Excited levels of the cut-off Coulomb potential, bounded by tangent power laws

In the continuum in three dimensions, H = −½∇² + V(r) in atomic units, with V(r) = −1/(r + 20). A level (n,ℓ) has n radial nodes and angular momentum ℓ. Bound (0,5), (1,4), (2,2), (3,1), (1,5), (3,4), (6,0), (0,12) and (8,1), with errors relative to each level's binding energy.

Bounds are rounded outwards (lower ones down, upper ones up). Errors and gaps come from the printed numbers.

Here V′ = 1/(20 + r)² is positive, and V″ = −2/(20 + r)³. If V is a convex function of h(r), each tangent c + a h lies below V and bounds every level from below, by min–max. Concavity gives upper bounds. Any contact radius t is valid. The tables round the best t, and give the tangent's a and c, the level in the potential a h, and the bound that results. Errors are measured from the middle of the node count's intervals, in the last table.

For h = −1/r, rV″ + 2V′ = 40/(20 + r)³ is positive, so V is convex in h. Then a = t²/(20 + t)² and c = −20/(20 + t)². The Coulomb levels give E ≥ c − 0.5a²/N², with N = n + ℓ + 1. This is best where t³V′ = t³/(20 + t)² equals N².
level | N | t | a | c | level of a h | lower | error
(0,5) | 6 | 63 | 0.5761 | −0.002903 | −0.004610 | −0.00752 | 2.4%
(1,4) | 6 | 63 | 0.5761 | −0.002903 | −0.004610 | −0.00752 | 7.6%
(2,2) | 5 | 49 | 0.5043 | −0.004201 | −0.005086 | −0.00929 | 18%
(3,1) | 5 | 49 | 0.5043 | −0.004201 | −0.005086 | −0.00929 | 28%
(1,5) | 7 | 78 | 0.6335 | −0.002082 | −0.004095 | −0.00618 | 6.0%
(3,4) | 8 | 94 | 0.679902 | −0.0015389 | −0.0036115 | −0.00516 | 13%
(6,0) | 7 | 78 | 0.6335 | −0.002082 | −0.004095 | −0.00618 | 42%
(0,12) | 13 | 200 | 0.826446 | −0.0004132 | −0.0020207 | −0.002434 | 0.57%
(8,1) | 10 | 132 | 0.7542 | −0.000866 | −0.002844 | −0.00371 | 32%

For h = r², rV″ − V′ = −(20 + 3r)/(20 + r)³ is negative, so V is concave in h. Then a = 0.5/(t(20 + t)²) and c = −0.5(40 + 3t)/(20 + t)². The oscillator gives E ≤ c + M√(0.5a), with M = 4n + 2ℓ + 3. This is best where t³V′ = t³/(20 + t)² equals 0.25M².
level | M | t | a | c | level of a h | upper | error
(0,5) | 13 | 70 | 8.8183×10⁻⁷ | −0.0154321 | 0.0086322 | −0.00679 | 7.6%
(1,4) | 15 | 86 | 5.1744×10⁻⁷ | −0.013261 | 0.007630 | −0.00563 | 19%
(2,2) | 15 | 86 | 5.1744×10⁻⁷ | −0.013261 | 0.007630 | −0.00563 | 29%
(3,1) | 17 | 103 | 3.2087×10⁻⁷ | −0.011534 | 0.006809 | −0.00472 | 35%
(1,5) | 17 | 103 | 3.2087×10⁻⁷ | −0.011534 | 0.006809 | −0.00472 | 19%
(3,4) | 23 | 166 | 8.706×10⁻⁸ | −0.007775 | 0.004799 | −0.00297 | 35%
(6,0) | 27 | 220 | 3.9457×10⁻⁸ | −0.006076 | 0.003792 | −0.00228 | 48%
(0,12) | 27 | 220 | 3.9457×10⁻⁸ | −0.006076 | 0.003792 | −0.00228 | 5.8%
(8,1) | 37 | 380 | 8.224×10⁻⁹ | −0.003688 | 0.002373 | −0.00131 | 53%

For h = r, V″ = −2/(20 + r)³ is negative, so V is concave in h. Then a = 1/(20 + t)² and c = −2(10 + t)/(20 + t)². By scaling, E ≤ c + 0.5ε(2a)^(2/3), where ε is a node-count bound for −∇² + r.
level | ε | t | a | c | level of a h | upper | error
(0,5) | 6.4931 | 68 | 0.00012913 | −0.020145 | 0.013166 | −0.00697 | 5.1%
(1,4) | 6.9993 | 80 | 0.00010000 | −0.018000 | 0.011969 | −0.00603 | 14%
(2,2) | 6.8689 | 76 | 0.00010851 | −0.018663 | 0.012403 | −0.00626 | 21%
(3,1) | 7.4057 | 90 | 0.000082645 | −0.016529 | 0.011152 | −0.00537 | 26%
(1,5) | 7.637 | 96 | 0.000074316 | −0.015755 | 0.010714 | −0.00504 | 14%
(3,4) | 9.1684 | 147 | 0.00003586 | −0.011259 | 0.007913 | −0.00334 | 27%
(6,0) | 10.041 | 184 | 0.00002403 | −0.009323 | 0.006636 | −0.00268 | 38%
(0,12) | 10.645 | 210 | 0.0000189036 | −0.00831758 | 0.00599559 | −0.002321 | 4.1%
(8,1) | 12.4 | 320 | 8.6505×10⁻⁶ | −0.005709 | 0.004147 | −0.00156 | 44%

A validated node count gives the true levels. They are shown with the gap between the best bounds above, the uncertified mean radius, and the local power 1 + rV″/V′ there:
level | E between | envelope gap | ⟨r⟩ | power
(0,5) | −0.007346 and −0.007345 | 7.5% | 68.0 | −0.55
(1,4) | −0.006988 and −0.006987 | 21% | 78.5 | −0.59
(2,2) | −0.007882 and −0.007881 | 38% | 74.0 | −0.57
(3,1) | −0.007263 and −0.007262 | 54% | 84.3 | −0.62
(1,5) | −0.005831 and −0.005830 | 20% | 94.5 | −0.65
(3,4) | −0.004555 and −0.004554 | 40% | 136 | −0.74
(6,0) | −0.004346 and −0.004345 | 81% | 154 | −0.77
(0,12) | −0.0024202 and −0.0024201 | 4.7% | 212 | −0.83
(8,1) | −0.002805 and −0.002804 | 77% | 248 | −0.85

Of the eight steps between these levels in order of energy, the envelopes prove none. Convexity in −1/r itself (Baumgartner–Grosse–Martin) puts (1,4) above (0,5) and (3,1) above (2,2), in fact by 0.00036 and 0.00062. Concavity in r² puts (2,2) below (1,4), in fact by 0.00089.